Casimir inequalities for the spin-(½, 1, ½) Heisenberg period-three chain

Each cell n ∈ ℤ has spins aₙ, bₙ and cₙ of lengths ½, 1 and ½ (ħ = 1), and

H = Σₙ [4 aₙ·bₙ + bₙ·cₙ + 6 cₙ·aₙ₊₁].

Bound the ground-state energy per cell, e, in exact rationals by adding angular momenta.

Bounds and percentage ranges are rounded outwards (lower ends down, upper ends up), but a fraction's decimal after ≈ is rounded to the nearest. The gap and percentages come from the printed bounds.

Averaged over n, let x = ⟨aₙ·bₙ⟩, y = ⟨bₙ·cₙ⟩ and z = ⟨cₙ·aₙ₊₁⟩, so that e = 4x + y + 6z. A block here is two groups of spins, with one coupling inside each and one between them. The pairs in a group of total length A add up to [A(A + 1) − Σs(s + 1)]/2, and groups of lengths A ≥ B have a scalar product in [−B(A + 1), AB]. A block's lowest level is a linear inequality on the means, and a linear program combines these.

Single bonds give x ≥ −1, y ≥ −1 and z ≥ −3/4, so e ≥ −4 − 1 − 9/2 = −19/2 = −9.5.

Blocks of three spins:
- a₂·(c₁ + b₂) ≥ −½×(3/2 + 1), so x + z ≥ −5/4 (the last optimum had −7/4).
- c₁·(b₁ + a₂) ≥ −½×(3/2 + 1), so y + z ≥ −5/4 (was −7/4).
Then e = 4(x + z) + (y + z) + z ≥ −5 − 5/4 − 3/4 = −7. An optimal point is x = −1/2, y = −1/2, z = −3/4. Such blocks of four, five or six gain nothing in x, y and z alone.

All two-group blocks of up to six among seven consecutive spins (ordered a₁, b₁, c₁, a₂, …), with 18 unknowns, stay at −7.

From above, take products of blocks in which two groups at full length are coupled to their least total spin. The projection theorem gives the moments, and a bond between blocks has their product. Periods of 1, 2 and 3 cells were searched.
- Single spins, repeated every two cells: point a₁, c₁, b₂ up and b₁, a₂, c₂ down. Then x = −1/2, y = −1/2 and z = −1/4, so e ≤ −4.
- Pairs, repeated every two cells: couple b₁ with a₁ to total spin ½, pointing up, so that ⟨a₁·b₁⟩ = −1, ⟨bᶻ₁⟩ = 2/3 and ⟨aᶻ₁⟩ = −1/6; likewise b₂ with a₂, pointing down; point c₂ up and c₁ down. Then x = −1, y = −1/3 and z = −1/12, so e ≤ −29/6 ≈ −4.8333.
- Up to five spins, repeated every two cells: couple c₁ + b₂ (spin 3/2) with a₂ to total spin 1, pointing down, so that ⟨c₁·a₂⟩ = −5/12, ⟨a₂·b₂⟩ = −5/6, ⟨cᶻ₁⟩ = −5/12, ⟨bᶻ₂⟩ = −5/6 and ⟨aᶻ₂⟩ = 1/4; likewise c₂ + b₃ with a₃, pointing up. Then x = −5/6, y = −25/72 and z = −5/12, so e ≤ −445/72 ≈ −6.1806.

Numerically, weighted clusters of 11 spins certify e ≥ −6.517 (0.4 s for the best cluster tried), and a matrix-product state of bond dimension 32 certifies e ≤ −6.497 (1 s). The gap between the rational bounds −7 and −445/72 is 0.819, about 13% of |e| ≈ 6.497. By the numerical bounds, the rational lower bound's own error is 58 to 62% of that gap.

The matrix-product state has x = −0.7421, y = −0.6281 and z = −0.4834 (uncertified). Its excess over −7 is the sum of each inequality's slack times its multiplier:

inequality | slack | multiplier | product
x + z ≥ −5/4 | 0.0245 | 4 | 0.0980
y + z ≥ −5/4 | 0.1385 | 1 | 0.1385
z ≥ −3/4 | 0.2666 | 1 | 0.2666

These products, from the rounded means, add up to 0.5031.

With coupling J on the z bonds, e = 4x + y + Jz. The inequalities above give:

J | optimal x, y, z | e ≥
0 to 5 | −1, −1, −1/4 | −5 − (1/4)J
5 to 16 | −1/2, −1/2, −3/4 | −5/2 − (3/4)J